Kambe's coupling scheme for a Heisenberg magnet on the complete graph of five sites

Site i has spin sᵢ and spin vector Sᵢ (ħ = 1). Find the lowest eigenvalue E₀, and the fields h at which the magnetization jumps when −hΣᵢ Sᵢᶻ is added, for
  (a) H = −S₁·S₂ + 5S₁·S₃ + 5S₁·S₄ + 3S₁·S₅ + 5S₂·S₃ + 5S₂·S₄ + 3S₂·S₅ + S₃·S₄ + 3S₃·S₅ + 3S₄·S₅, with all spins 1/2
  (b) H = 5S₁·S₂ + S₁·S₃ + S₁·S₄ + S₁·S₅ + S₂·S₃ + S₂·S₄ + S₂·S₅ + 5S₃·S₄ + S₃·S₅ + S₄·S₅, with all spins 1/2
  (c) H = −S₁·S₂ + S₁·S₃ + S₁·S₄ + 3S₁·S₅ + S₂·S₃ + S₂·S₄ + 3S₂·S₅ + 4S₃·S₄ + 3S₃·S₅ + 3S₄·S₅, with all spins 1/2
  (d) H = 2S₁·S₂ + 5S₁·S₃ + 5S₁·S₄ + 2S₁·S₅ + 5S₂·S₃ + 5S₂·S₄ + 2S₂·S₅ + 6S₃·S₄ + 2S₃·S₅ + 2S₄·S₅, with all spins 1/2

(a) Let A = S₁ + S₂, B = S₃ + S₄, C = A + B, S = C + S₅. Then
  H = −S₁·S₂ + S₃·S₄ + 5A·B + 3C·S₅ = −3A² − 2B² + C² + (3/2)S² − 9/8.
These squares commute, a group of spin p has the square p(p + 1), and only the triangle rule ties their spins. For each spin of each group, keep the least sum of the terms within it, with the spins of its two parts that reach it:
  For A, spin 0 gives 0; 1 gives −6
  For B, spin 0 gives 0; 1 gives −4
  For C, spin 0 from (1, 1) gives −6 − 4 = −10; 1 from (1, 1) gives −6 − 4 + 2 = −8; 2 from (1, 1) gives −6 − 4 + 6 = −4
  For S, spin 1/2 from (0, 1/2) gives −10 + 9/8 = −71/8; 3/2 from (1, 1/2) gives −8 + 45/8 = −19/8; 5/2 from (2, 1/2) gives −4 + 105/8 = 73/8

So E₀ = −71/8 − 9/8 = −10, at total spin 1/2. Every square is at its own optimum. The slopes of the lower convex hull of the last line are the fields: the magnetization jumps to 3/2 at h = 13/2 and to 5/2 at h = 23/2.

(b) With the same groups,
  H = 5S₁·S₂ + 5S₃·S₄ + A·B + C·S₅ = 2A² + 2B² + (1/2)S² − 63/8.
The least partial sums are
  For A, spin 0 gives 0; 1 gives 4
  For B, spin 0 gives 0; 1 gives 4
  For C, spin 0 from (0, 0) gives 0; 1 from (0, 1) gives 4; 2 from (1, 1) gives 4 + 4 = 8
  For S, spin 1/2 from (0, 1/2) gives 3/8; 3/2 from (1, 1/2) gives 4 + 15/8 = 47/8; 5/2 from (2, 1/2) gives 8 + 35/8 = 99/8

So E₀ = 3/8 − 63/8 = −15/2, at total spin 1/2. Every square is at its own optimum. The magnetization jumps to 3/2 at h = 11/2 and to 5/2 at h = 13/2.

(c) With the same groups,
  H = −S₁·S₂ + 4S₃·S₄ + A·B + 3C·S₅ = −A² + (3/2)B² − C² + (3/2)S² − 27/8.
The least partial sums are
  For A, spin 0 gives 0; 1 gives −2
  For B, spin 0 gives 0; 1 gives 3
  For C, spin 0 from (0, 0) gives 0; 1 from (1, 0) gives −2 − 2 = −4; 2 from (1, 1) gives −2 + 3 − 6 = −5
  For S, spin 1/2 from (1, 1/2) gives −4 + 9/8 = −23/8; 3/2 from (2, 1/2) gives −5 + 45/8 = 5/8; 5/2 from (2, 1/2) gives −5 + 105/8 = 65/8

So E₀ = −23/8 − 27/8 = −25/4, at total spin 1/2. Minimizing each square separately would give −41/4, 64% too low. The magnetization jumps to 3/2 at h = 7/2 and to 5/2 at h = 15/2.

(d) With the same groups,
  H = 2S₁·S₂ + 6S₃·S₄ + 5A·B + 2C·S₅ = −(3/2)A² + (1/2)B² + (3/2)C² + S² − 27/4.
The least partial sums are
  For A, spin 0 gives 0; 1 gives −3
  For B, spin 0 gives 0; 1 gives 1
  For C, spin 0 from (1, 1) gives −3 + 1 = −2; 1 from (1, 0) gives −3 + 3 = 0; 2 from (1, 1) gives −3 + 1 + 9 = 7
  For S, spin 1/2 from (0, 1/2) gives −2 + 3/4 = −5/4; 3/2 from (1, 1/2) gives 15/4; 5/2 from (2, 1/2) gives 7 + 35/4 = 63/4

So E₀ = −5/4 − 27/4 = −8, at total spin 1/2. Minimizing each square separately would give −9, 13% too low. The magnetization jumps to 3/2 at h = 5 and to 5/2 at h = 12.